The mean square radius and mean inverse radius of an electron screened by a frozen 1s cloud, for l = 1

One particle moves in the 3D continuum with H = −½∇² + V, where V = −7/r + (−1/r − 8) exp(−16r). Its lowest state with angular momentum l = 1 is ψ, with energy E₀. Enclose the mean square radius ⟨r²⟩ and the mean inverse radius ⟨1/r⟩, using trial functions that are r exp(−κr) times a polynomial of n terms. Bounds are rounded outwards. Widths are taken from the printed bounds; other table entries, intermediate steps and diagnostics use unrounded values.

The bound τ is rounded up, except where it multiplies another number. The table's energies E are rounded up too.

The cloud's potential is positive, so V ≥ −8/r, and the second l = 1 level is at least that Coulomb problem's, β = −32/9.

Take the radial trial function φ = g = r exp(−7r/2). Averages over the density g²r² are [rᵏ exp(−μr)] = (16807/24)(k + 4)!/(7 + μ)^(k + 5). Hφ = hg, with h = −49/8 + (−1/r − 8) exp(−16r). So E = [h] ≈ −49/8 − 0.01501478 − 0.02089012 ≈ −6.1609, and [h²] ≈ 2401/64 + 0.1839310 + 0.2559040 + 0.02361104 + 0.02905974 + 0.01192195 ≈ 38.0201, which before rounding leaves the variance σ² ≈ 0.063304. By Temple and Eckart, φ's angle to ψ has tan θ ≤ τ = σ/(β − E) = 0.25160/2.6053 ≈ 0.0966.

A small angle alone does not bound an unbounded A. But expanding ⟨ψ|A|φ⟩ about either state shows that their means differ by at most τ(Δ + Δ_ψ), where Δ and Δ_ψ are the standard deviations of A in φ and ψ. For A = r², φ has ⟨A⟩ = 30/49 ≈ 0.6122 and ⟨A²⟩ = 240/343, so Δ = 0.5700. The gap limits ψ's spread: Aψ's excited part has the energy ½⟨A′²⟩, so Δ_ψ² ≤ ⟨A′²⟩/(2(β − E)) = 0.7677⟨r²⟩. The unknown X = ⟨r²⟩ then obeys X ≤ 0.6673 + 0.08461√X, so X ≤ 0.7401. From below, A ≥ 0 is enough (Weinhold): ⟨A⟩ ≥ ⟨ψ|A|φ⟩²/0.6122 ≥ (0.6122 − 0.09657×0.5700)²/(0.6122(1 + τ²)) ≈ 0.5024.

For A = 1/r, φ has ⟨A⟩ = 7/4 = 1.75 and ⟨A²⟩ = 49/12, so Δ = 1.010. For l = 1, the kinetic energy T obeys T/2 − 8/r ≥ −16, so T ≤ 2(H + 16), and Hardy's 1/r² ≤ 8T/9 gives Δ_ψ² ≤ 17.49 − ⟨A⟩² ≤ 3.887², with the lower bound found next. So ⟨A⟩ ≤ 1.750 + 0.09657×(1.010 + 3.887) ≈ 2.223. From below, A ≥ 0 is enough (Weinhold): ⟨A⟩ ≥ ⟨ψ|A|φ⟩²/1.750 ≥ (1.750 − 0.09657×1.010)²/(1.750(1 + τ²)) ≈ 1.545.

Each row takes the round κ with the least τ, in a range set by a numerical estimate of ⟨r⟩, with round coefficients up to n = 2 and Ritz vectors beyond, all evaluated in exact rationals. The times leave out the search:
n | κ | ms | E | σ | τ | ⟨r²⟩ in φ | in ψ | ⟨1/r⟩ in φ | in ψ
1 | 7/2 | 0.8 | −6.16090 | 0.252 | 0.0966 | 0.6122 | [0.502, 0.741] | 1.750 | [1.54, 2.23]
2 | 11/3 | 1 | −6.16094 | 0.198 | 0.0762 | 0.5869 | [0.503, 0.684] | 1.787 | [1.62, 2.16]
3 | 13/3 | 2 | −6.16177 | 0.0763 | 0.0293 | 0.5992 | [0.566, 0.636] | 1.770 | [1.70, 1.92]
4 | no smaller τ found | – | – | – | – | – | – | – | –
6 | 5 | 6 | −6.16202 | 0.0315 | 0.0121 | 0.6029 | [0.589, 0.619] | 1.769 | [1.744, 1.828]
8 | 5 | 10 | −6.16203 | 0.00423 | 0.00163 | 0.6030 | [0.6011, 0.6051] | 1.769 | [1.765, 1.777]
12 | 13/2 | 25 | −6.16203 | 0.000393 | 0.000151 | 0.60301 | [0.60284, 0.60320] | 1.7691 | [1.7688, 1.7699]

The last intervals are 0.060% and 0.062% of their middles wide. Finite differences (uncertified) give ⟨r²⟩ = 0.6030 and ⟨1/r⟩ = 1.769, and the rest of the spectrum from −2.74, so β keeps 76% of the gap. The worked φ's true tan θ is 0.0099, against 0.097. For ⟨r²⟩, the true Δ_ψ is 0.564, against the last row's bound of 0.681.